Density-matrix bounds for FOO⁺ as O1–O2–F bends, (8e, 7o)

The model geometry is Cs, with these bond lengths in Å: O1–O2 1.12; O2–F 1.43. Angle: F–O2–O1 114°. From there the angle O1–O2–F is set to θ = 90°, 105°, 120°, 135°, 150°, 165° and 180°. At each point H is the Coulomb Hamiltonian of 8 electrons in the 7 natural orbitals of a ¹A′ CASSCF/cc-pVDZ solution, with 8 inner orbitals (8 a′) kept full. This finite model is defined by its integrals in double precision, and its lower bounds say nothing about the continuum.

Orbitals at 120° (Cs labels; main atomic weights):
1 (a″): F 2pπ
2 (a′): σ(O1–O2); O1 2p 48%, O2 2p 47%
3 (a″): π(O1–O2); O2 2p 52%, O1 2p 43%
4 (a′): σ(O2–F); F 2p 50%, O2 2p 42%
5 (a′): σ*(O2–F); F 2p 46%, O2 2p 36%
6 (a″): π*(O1–O2); O1 2p 55%, O2 2p 39%
7 (a′): σ*(O1–O2); O1 2p 37%, O2 2p 31%

E(θ) is H's lowest singlet eigenvalue, in millihartree (mEh) from −248.433 hartree. The correlation energy will mean its depth below Φ, the closed-shell determinant of these orbitals with most weight in that state (or the lowest, where none has any). How do the lower bounds hold up along this path, and do MP2 or coupled cluster fall below them?

Energy bounds are rounded outwards (lower ones down, upper ones up), and MP2, CCSD and CCSD(T) energies towards E. The bounds' gaps, and the percentages that follow, come from the printed numbers.

⟨H⟩ is linear in the one- and two-electron density matrices (the moments), so its minimum under conditions that every state obeys is a lower bound, here certified in interval arithmetic. The minimizing moments are called the optimum. With annihilators a, occupations n = a†a and their total N, ⟨B†B⟩ ≥ 0 for any linear combination B of monomials aa (D), a†a† (Q) or a†a (G). For aaa (T1) or a†aa (T2), the three-electron terms cancel in ⟨B†B + BB†⟩ ≥ 0. The moments are spin-invariant, and obey the sum rules ⟨X(N − 8)⟩ = ⟨XS_z⟩ = 0 for X = 1 or a†a.

Full CI gives the trial state Ψ (¹A′), which is numerically exact, so the gaps below are the lower bounds' own slack.
θ | natural occupations | weight of Φ | correlation energy | E ≤
90° | 1.99 1.97 1.90 1.88 0.12 0.10 0.03 | 0.88 | 194 | −155.684
105° | 1.99 1.97 1.90 1.88 0.12 0.11 0.03 | 0.88 | 195 | −196.868
120° | 1.98 1.97 1.90 1.88 0.12 0.11 0.03 | 0.87 | 197 | −196.738
135° | 1.98 1.97 1.90 1.86 0.14 0.12 0.03 | 0.86 | 202 | −172.775
150° | 1.98 1.97 1.90 1.83 0.17 0.12 0.03 | 0.85 | 211 | −132.466
165° | 1.97 1.97 1.90 1.74 0.27 0.13 0.03 | 0.80 | 231 | −81.54
180° | 2.00 1.97 1.90 1.00 1.00 0.11 0.03 | < 0.01 | 492 | −43.348
At 180°, Φ's low weight depends on the choice of orbitals: Ψ's leading configuration has two open shells, and mixing those gives a closed-shell determinant with at least half that configuration's weight.
At 180°, Φ is a poor reference. It may lie well above the Hartree–Fock determinant, which would make the relative gaps there look smaller.

Lower bounds, with each gap as a share of the correlation energy:
θ | DQ | DQG | DQG+T1 | DQG+T1+T2
90° | −835 (350%) | −167.10 (5.9%) | −160.39 (2.4%) | −156.512 (0.43%)
105° | −843 (331%) | −208.88 (6.2%) | −202.02 (2.6%) | −197.791 (0.47%)
120° | −827 (320%) | −209.52 (6.5%) | −202.52 (2.9%) | −197.812 (0.55%)
135° | −803 (312%) | −186.68 (6.9%) | −179.53 (3.3%) | −174.064 (0.64%)
150° | −780 (307%) | −148.06 (7.4%) | −140.78 (3.9%) | −134.082 (0.77%)
165° | −787 (305%) | −100.08 (8.0%) | −93.10 (5.0%) | −83.95 (1.0%)
180° | −927 (180%) | −65.0 (4.4%) | −53.46 (2.1%) | −44.660 (0.27%)
mean seconds | 0.1 | 0.3 | 0.6 | 3.5

Next is the DQG optimum, uncertified. An eigenvalue is the least value of a condition's mean square over B with coefficients of norm 1 (– if above −10⁻⁵).
θ | DQG gap | largest difference from Ψ's occupations | T1 eigenvalue | T2 eigenvalue | gap closed by T1
90° | 11.416 | 0.018 | −0.010 | −0.015 | 59%
105° | 12.012 | 0.019 | −0.0097 | −0.015 | 57%
120° | 12.782 | 0.021 | −0.010 | −0.016 | 55%
135° | 13.905 | 0.024 | −0.011 | −0.019 | 51%
150° | 15.594 | 0.029 | −0.011 | −0.020 | 47%
165° | 18.54 | 0.039 | −0.014 | −0.021 | 38%
180° | 21.652 | 0.050 | −0.027 | −0.039 | 53%

At 120°, Ψ has the leading weights |2222000⟩ 0.874, |2220200⟩ 0.047, |2202020⟩ 0.037 (digits are occupations of that point's natural orbitals, in order). The DQG optimum violates T2, for example on orbitals 3 [π(O1–O2)], 4 [σ(O2–F)], 5 [σ*(O2–F)] and 6 [π*(O1–O2)]. Take B₁ = a†₃↓a₄↓a₄↑ and B₂ = a†₆↑a₅↑a₄↑ (braces are anticommutators).
rounded mean of | Ψ | DQG
{B₁†, B₁} = (1−n₃↓)n₄↑n₄↓ + n₃↓(1−n₄↑)(1−n₄↓) = n₃↓ − n₃↓n₄↑ − n₃↓n₄↓ + n₄↑n₄↓ | 0.094 | 0.094
{B₂†, B₂} = n₄↑n₅↑(1−n₆↑) + (1−n₄↑)(1−n₅↑)n₆↑ | 0.002 | −0.001
{B₁†, B₂} = [n₄↑ + (1−n₄↑)]a†₄↓a†₆↑a₅↑a₃↓ = a†₄↓a†₆↑a₅↑a₃↓ | −0.008 | −0.021
The last column's −0.001 for B₂ is already impossible, and the cross term makes it worse. For B = B₁ + 3B₂, ⟨B†B + BB†⟩ = 0.094 − 9×0.001 − 6×0.021 = −0.041, against 0.064 in Ψ. Alone, this 2×2 block gives E ≥ −209.03, closing 3.8% of the gap.

That optimum also violates T1, for example on orbitals 3 [π(O1–O2)], 4 [σ(O2–F)], 5 [σ*(O2–F)] and 6 [π*(O1–O2)]. Take B₁ = a₆↑a₄↓a₄↑ and B₂ = a₅↑a₄↑a₃↓.
rounded mean of | Ψ | DQG
{B₁†, B₁} = n₄↑n₄↓n₆↑ + (1−n₄↑)(1−n₄↓)(1−n₆↑) = 1 − n₄↑ − n₄↓ − n₆↑ + n₄↑n₄↓ + n₄↑n₆↑ + n₄↓n₆↑ | 0.0940 | 0.0936
{B₂†, B₂} = n₃↓n₄↑n₅↑ + (1−n₃↓)(1−n₄↑)(1−n₅↑) | 0.0019 | 0.0006
{B₁†, B₂} = −[n₄↑ + (1−n₄↑)]a†₄↓a†₆↑a₅↑a₃↓ = −a†₄↓a†₆↑a₅↑a₃↓ | 0.0082 | 0.0206
In the last column the cross term's size exceeds the Cauchy–Schwarz limit √(0.0936×0.0006) = 0.0075. For B = B₁ − 3B₂, ⟨B†B + BB†⟩ = 0.0936 + 9×0.0006 − 6×0.0206 = −0.0246, against 0.0619 in Ψ. Alone, this 2×2 block gives E ≥ −209.35, closing 1.3% of the gap.

At 180°, where the DQG gap is largest in mEh, Ψ has the leading weights |2221100⟩ 0.930, |2201120⟩ 0.040, |2111111⟩ 0.014. The DQG optimum violates T1, for example on orbitals 1 [F 2pπ] and 4 [σ*(O2–F)]. For B = a₄↓a₄↑a₁↑, {B†, B} = n₁↑n₄↑n₄↓ + (1−n₁↑)(1−n₄↑)(1−n₄↓) = 1 − n₁↑ − n₄↑ − n₄↓ + n₁↑n₄↑ + n₁↑n₄↓ + n₄↑n₄↓ has the mean 0.002 in Ψ, but −0.018 in that optimum. Alone, this inequality gives E ≥ −63.9, closing 5.1% of the gap.

That optimum also violates T2, for example on orbitals 4 [σ*(O2–F)] and 6 [π*(O1–O2)]. For B = a†₆↓a₄↓a₄↑, {B†, B} = n₄↑n₄↓(1−n₆↓) + (1−n₄↑)(1−n₄↓)n₆↓ = n₆↓ + n₄↑n₄↓ − n₄↑n₆↓ − n₄↓n₆↓ has the mean 0.002 in Ψ, but −0.021 in that optimum. Alone, this inequality gives E ≥ −64.4, closing 2.8% of the gap.

MP2, CCSD (iterated from the CISD amplitudes) and CCSD(T) are floating-point values for the same H, on the restricted Hartree–Fock solution that Φ relaxes to. A – means that the method was not run, the reference being too poor, or did not converge.
θ | HOMO–LUMO gap (hartree) | MP2 | CCSD | CCSD(T)
90° | 0.72 | −120.2 | −152.9 | −154.14
105° | 0.71 | −157.9 | −193.4 | −195.10
120° | 0.71 | −154.5 | −192.8 | −194.81
135° | 0.72 | −126.4 | −168.4 | −170.80
150° | 0.69 | −79.9 | −127.7 | −130.3
165° | 0.56 | −16.7 | −76.2 | −79.3
180° | – | – | – | –
All the values shown lie above the upper bounds, and so above E.

One point's lower bound and another's upper bound enclose E(180°) − E(105°), which the trial energies put at 153.52.
conditions | at least | at most | width over that
DQG | −65.0 − (−196.868) = 131.868 | −43.348 − (−208.88) = 165.532 | 22%
DQG+T1 | −53.46 − (−196.868) = 143.408 | −43.348 − (−202.02) = 158.672 | 9.9%
DQG+T1+T2 | −44.660 − (−196.868) = 152.208 | −43.348 − (−197.791) = 154.443 | 1.5%
Even the last rung cannot show that 105° is lower than 120°.